Two proposed lower bounds for three attracting masses, 3, 3 and 7

In the 3D continuum (ħ = 1), three particles with masses 3, 3 and 7 have
H = p₁²/6 + p₂²/6 + p₃²/14 − 2/r₁₂ − 1/r₁₃ − 3/r₂₃.
E is the bottom of the spectrum at zero total momentum, with no exchange symmetry imposed.
Test these claims.
(a) Give the pairs 6/13, 10/13 and 10/13 of their own relative kinetic energy, which divides their ground states by those numbers: E ≥ −3/(6/13) − 1.05/(10/13) − 9.45/(10/13).
(b) Replace each −g/r by its tangent in r², −3g/(2d) + gr²/(2d³), with g/d³ = 2mᵢmⱼ. All six modes then have frequency √26, so E ≥ 3√26 − 1.5·(72^(1/3) + 42^(1/3) + 378^(1/3)).

Final and intermediate bounds are rounded outwards (lower ones down, upper ones up) unless marked otherwise, with their coefficients rounded in the safe direction. Gaps come from the printed bounds.

1. A trial state. Any state's mean energy bounds E from above. Put r₁₂ = x + y, r₁₃ = x + z, r₂₃ = y + z, with volume r₁₂r₁₃r₂₃ dx dy dz. For the weight exp(−αx − βy − γz), let Π = αβγ. In units of 1/Π³, the overlap (the integral of 1) is 2(α + β + γ)(αβ + αγ + βγ) − 4Π, and the integral of 1/r₁₂ is 2α²β² + (α + β + γ)Π. By parts, ψ = e^(−F) has ⟨p²⟩ = ⟨∇²F⟩/2. Take ψ = exp(−3r₁₂/2 − 2r₁₃ − 7r₂₃/2).
ψ² has (α, β, γ) = (7, 10, 11), Π = 770 and overlap 2·28·257 − 4·770 = 11312. 1/r₁₂ gives 2·70² + 21560 = 31360, 1/r₁₃ gives 2·77² + 21560 = 33418 and 1/r₂₃ gives 2·110² + 21560 = 45760.
Then p₁² gives (3/2)·31360 + 2·33418 = 113876, p₂² gives (3/2)·31360 + (7/2)·45760 = 207200 and p₃² gives 2·33418 + (7/2)·45760 = 226996. The kinetic energy is (1/6)·113876 + (1/6)·207200 + (1/14)·226996 = 209180/3 and the net attraction is 2·31360 + 33418 + 3·45760 = 233418.
Multiplying the exponents by λ gives ⟨H⟩ ≤ 6.1640λ² − 20.634λ. At λ ≈ 1.674, E ≤ −20.634²/(4·6.1640) ≤ −17.26.

2. A bound that holds. Each of these momenta is conjugate to its pair's separation, and is squared using p₁ + p₂ + p₃ = 0:
k₁₂ = 0.7p₁ − 0.3p₂, k₁₂² = 0.7p₁² + 0.3p₂² − 0.21p₃²
k₁₃ = 0.8p₁ − p₃/5, k₁₃² = 0.8p₁² − 0.16p₂² + p₃²/5
k₂₃ = 0.56p₂ − 0.44p₃, k₂₃² = −0.2464p₁² + 0.56p₂² + 0.44p₃²
The kinetic energy is at least 0.204k₁₂² + 0.096k₁₃² + 0.215k₂₃², term by term:
p₁²: 0.7·0.204 + 0.8·0.096 − 0.2464·0.215 ≤ 1/6
p₂²: 0.3·0.204 − 0.16·0.096 + 0.56·0.215 ≤ 1/6
p₃²: −0.21·0.204 + 0.2·0.096 + 0.44·0.215 ≤ 1/14
As ak² − g/r ≥ −g²/(4a), E ≥ −(4/0.204 + 1/0.096 + 9/0.215)/4 ≥ −17.98.

3. The claims.
(a) comes to −20.15, and is sound. At zero total momentum the pairs' kinetic energies add up to the total with the weights (mᵢ + mⱼ)/13, which are 6/13, 10/13 and 10/13.
(b) comes to −7.01 (rounded down), and is false: the trial state lies at least 10.25 below it. −1/r is concave in r², so its tangents lie above it, and the number is an upper bound.

Result: −17.98 ≤ E ≤ −17.26. Relative to the trial state's total binding, 17.26, the gaps are 4.2% (shared kinetic energy) and 16.7% (claim (a)).